Energy bounds for the spin-3/2 XX–Ising chain with bonds from the substitution A → AB, B → BBBA

An infinite chain has spins Sₙ of length 3/2 (ħ = 1). A bond of type A adds SˣₙSˣₙ₊₁ + SʸₙSʸₙ₊₁ to H, and one of type B adds 0.5 SᶻₙSᶻₙ₊₁. The letters are those of the infinite word that A → AB, B → BBBA generates. Bound the ground-state energy per site, e.

Bounds are rounded outwards (lower ones down, upper ones up). Gaps come from the printed bounds.

The word begins ABBBBABBBABBBABBBAABBBBA. The letter counts transform by [[1, 1], [1, 3]], with leading eigenvalue 2 + √2, so A and B have frequencies (2 − √2)/2 and √2/2. Counting longer words in the substituted ones gives theirs likewise. Share each term equally among the windows of three spins that hold it. H is the sum of the windows' operators, so e is at least the mean of their lowest levels.

bonds | frequency | operator | lowest level
AA | (8 − 5√2)/14 | 0.5 (Sˣ₁Sˣ₂ + Sʸ₁Sʸ₂) + 0.5 (Sˣ₂Sˣ₃ + Sʸ₂Sʸ₃) | −2.5443
AB | (3 − √2)/7 | 0.5 (Sˣ₁Sˣ₂ + Sʸ₁Sʸ₂) + 0.25 Sᶻ₂Sᶻ₃ | −1.4974
BA | (3 − √2)/7 | 0.25 Sᶻ₁Sᶻ₂ + 0.5 (Sˣ₂Sˣ₃ + Sʸ₂Sʸ₃) | −1.4974
BB | (−6 + 9√2)/14 | 0.25 Sᶻ₁Sᶻ₂ + 0.25 Sᶻ₂Sᶻ₃ | −1.125

So e ≥ −1.3880.

On four spins equal shares give −1.3413. Shares may depend on the word, if they still add up along the chain. These optimized and rounded ones do better:

bonds | frequency | operator | lowest level
AAB | (8 − 5√2)/14 | 0.25 (Sˣ₁Sˣ₂ + Sʸ₁Sʸ₂) + 0.5 (Sˣ₂Sˣ₃ + Sʸ₂Sʸ₃) + 0.25 Sᶻ₃Sᶻ₄ | −2.0685
ABA | (13 − 9√2)/14 | 0.25 (Sˣ₁Sˣ₂ + Sʸ₁Sʸ₂) + 0.25 (Sˣ₃Sˣ₄ + Sʸ₃Sʸ₄) | −(2 + √13)/4 ≈ −1.4014
ABB | (−1 + √2)/2 | 0.25 (Sˣ₁Sˣ₂ + Sʸ₁Sʸ₂) + 0.25 Sᶻ₂Sᶻ₃ | −(3 + 2√33)/16 ≈ −0.9056
BAA | (8 − 5√2)/14 | 0.25 Sᶻ₁Sᶻ₂ + 0.5 (Sˣ₂Sˣ₃ + Sʸ₂Sʸ₃) + 0.25 (Sˣ₃Sˣ₄ + Sʸ₃Sʸ₄) | −2.0685
BAB | (−2 + 3√2)/14 | 0.25 Sᶻ₁Sᶻ₂ + 0.5 (Sˣ₂Sˣ₃ + Sʸ₂Sʸ₃) + 0.25 Sᶻ₃Sᶻ₄ | −1.7661
BBA | (−1 + √2)/2 | 0.25 Sᶻ₂Sᶻ₃ + 0.25 (Sˣ₃Sˣ₄ + Sʸ₃Sʸ₄) | −(3 + 2√33)/16 ≈ −0.9056
BBB | (1 + 2√2)/14 | 0.5 Sᶻ₂Sᶻ₃ | −1.125

So e ≥ −1.2674.

From above, cut the chain into blocks in symmetrized ground states, so that cut bonds average to zero. For example, open blocks have ground energies −2.803 for A, −1.125 for B, −5.419 for AAB, −5.636 for ABA, −4.120 for ABB, −3.532 for BAB and −3.375 for BBB. Optimized cuts give e ≤ −0.920 for blocks of up to 2 spins, −1.121 for 4, −1.165 for 6 and −1.181 for 8. With up to six, the main blocks are BBABB (36% of the spins), AABBB (28%) and ABBBA (12%). After 5 substitutions A and B become blocks of 232 and 560 spins that tile the chain with the frequencies of A and B. On them, matrix-product states of bond dimension 16 have energies of at most −286.88 and −691.65, so the mean energy over the mean length gives e ≤ −1.2353.

In the optimized lower bounds below, each window may pass to the next any operator on their common spins, which can beat the shares printed above. A gap is the distance to −1.2353, as a fraction of |e| ≈ 1.2353.

spins | words | equal shares | gap | optimized | gap | time
3 | 4 | −1.3880 | 12% | −1.360 | 10% | 0.6 s
4 | 7 | −1.3413 | 8.6% | −1.2436 | 0.67% | 4 s

Hence −1.2436 ≤ e ≤ −1.2353. The lower bound comes from the optimized windows of four spins in this table, by a separate certificate that is not printed.